Two strictly correlated electrons in a dot of 13 squares

In the continuous plane, the density ρ is constant on unit squares, listed with their lowest corners: A (1,0) 0.1, B (2,0) 0.1, C (0,1) 0.15, D (1,1) 0.15, E (2,1) 0.15, F (0,2) 0.15, G (1,2) 0.4, H (2,2) 0.15, J (3,2) 0.1, K (0,3) 0.15, L (1,3) 0.15, M (2,3) 0.15, P (3,3) 0.1. Pairs at distance d repel with w = 1/d. V is the least mean repulsion of any plan, a joint distribution of the 2 positions with density ρ.

Bounds on V are rounded outwards (lower ones down, upper ones up). Gaps come from the printed numbers.

With ∫rρ = (3.5, 4.7) and ∫r²ρ ≈ 20.93, the mean d² of a pair is at most about 2(20.93 − 34.34/2) = 7.52, which would need a fixed centre of mass. As w is falling and convex in d², V ≥ 0.364.

A plan on cell centres becomes a continuous one, with the same distances, when all particles slide together across their cells. This one gives V ≤ 0.446:
probability | cells | d² | repulsion, rounded
0.1 | AG | 4 | 0.500
0.1 | BG | 5 | 0.447
0.15 | CM | 8 | 0.354
0.15 | DL | 4 | 0.500
0.15 | EK | 8 | 0.354
0.15 | FH | 4 | 0.500
0.1 | GJ | 4 | 0.500
0.1 | GP | 5 | 0.447

For a lower bound, take any plan and round each coordinate up or down at random, independently and without bias, to a mesh of spacing h. That adds a variance of h²/6 on average, so if w″ ≤ κ the repulsion rises by at most κh²/6 for each pair and axis, or κh²/3 in all. Lowering 1/d to (3c² − d²)/(2c³) for d < c makes κ = 2/c³. Whatever the plan, each cell's weight goes equally to its corners, giving node occupations m. So for any potential u on the nodes, the rounded plan costs at least the mesh bound, Σmu + min(repulsion − Σu), minimized over all their configurations. For h = 1 and c = 2.5, with an optimal u rounded:
y = 0, x = 1, 2, 3: m = 0.025, 0.05, 0.025; u = 0.029, 0.046, 0.022
y = 1, x = 0, 1, 2, 3: m = 0.0375, 0.1, 0.125, 0.0625; u = 0.067, 0.153, 0.17, 0.099
y = 2, x = 0, 1, 2, 3, 4: m = 0.075, 0.2125, 0.2125, 0.1, 0.025; u = 0.116, 0.24, 0.281, 0.18, 0.056
y = 3, x = 0, 1, 2, 3, 4: m = 0.075, 0.2125, 0.2125, 0.125, 0.05; u = 0.099, 0.217, 0.249, 0.163, 0.039
y = 4, x = 0, 1, 2, 3, 4: m = 0.0375, 0.075, 0.075, 0.0625, 0.025; u = 0.035, 0.108, 0.125, 0.076, 0
Rounded down, Σmu is 0.3399 and the minimum is 0.037, with particles at (1, 2) and (3, 3).

Finer meshes, with upper bounds from sliding plans across cells of side h (the best of which stands for V in gap/V), give
h | nodes | c | mesh bound | κh²/3, rounded up | V ≥ | V ≤ | gap/V | time
1 | 22 | 2.5 | 0.376 | 0.043 | 0.333 | 0.446 | 28% | 0.02 s
1/2 | 69 | 2.4 | 0.392 | 0.013 | 0.379 | 0.416 | 9.1% | 0.03 s
1/3 | 142 | 2.4 | 0.3946 | 0.0054 | 0.3892 | 0.4098 | 5.1% | 0.07 s
1/4 | 241 | 2.3 | 0.3987 | 0.0035 | 0.3952 | 0.4083 | 3.2% | 0.1 s
1/6 | 517 | 2.3 | 0.3992 | 0.0016 | 0.3976 | 0.4070 | 2.3% | 0.5 s
1/8 | 897 | 2.3 | 0.3995 | 0.0009 | 0.3986 | 0.4065 | 1.9% | 2 s

Averages over the finest plan (uncertified):
one electron in | its partner's position | distance
A, around (1.5, 0.5) | (1.7, 2.9) | 2.5
B, around (2.5, 0.5) | (1.4, 2.8) | 2.5
C, around (0.5, 1.5) | (2.4, 3.0) | 2.4
D, around (1.5, 1.5) | (1.9, 3.7) | 2.4
E, around (2.5, 1.5) | (0.8, 3.2) | 2.5
F, around (0.5, 2.5) | (2.9, 2.4) | 2.5
G, around (1.5, 2.5) | (2.4, 2.0) | 2.5
H, around (2.5, 2.5) | (0.3, 2.3) | 2.4
J, around (3.5, 2.5) | (1.0, 2.5) | 2.5
K, around (0.5, 3.5) | (2.2, 1.9) | 2.4
L, around (1.5, 3.5) | (1.8, 1.1) | 2.5
M, around (2.5, 3.5) | (1.0, 1.6) | 2.5
P, around (3.5, 3.5) | (1.4, 2.2) | 2.5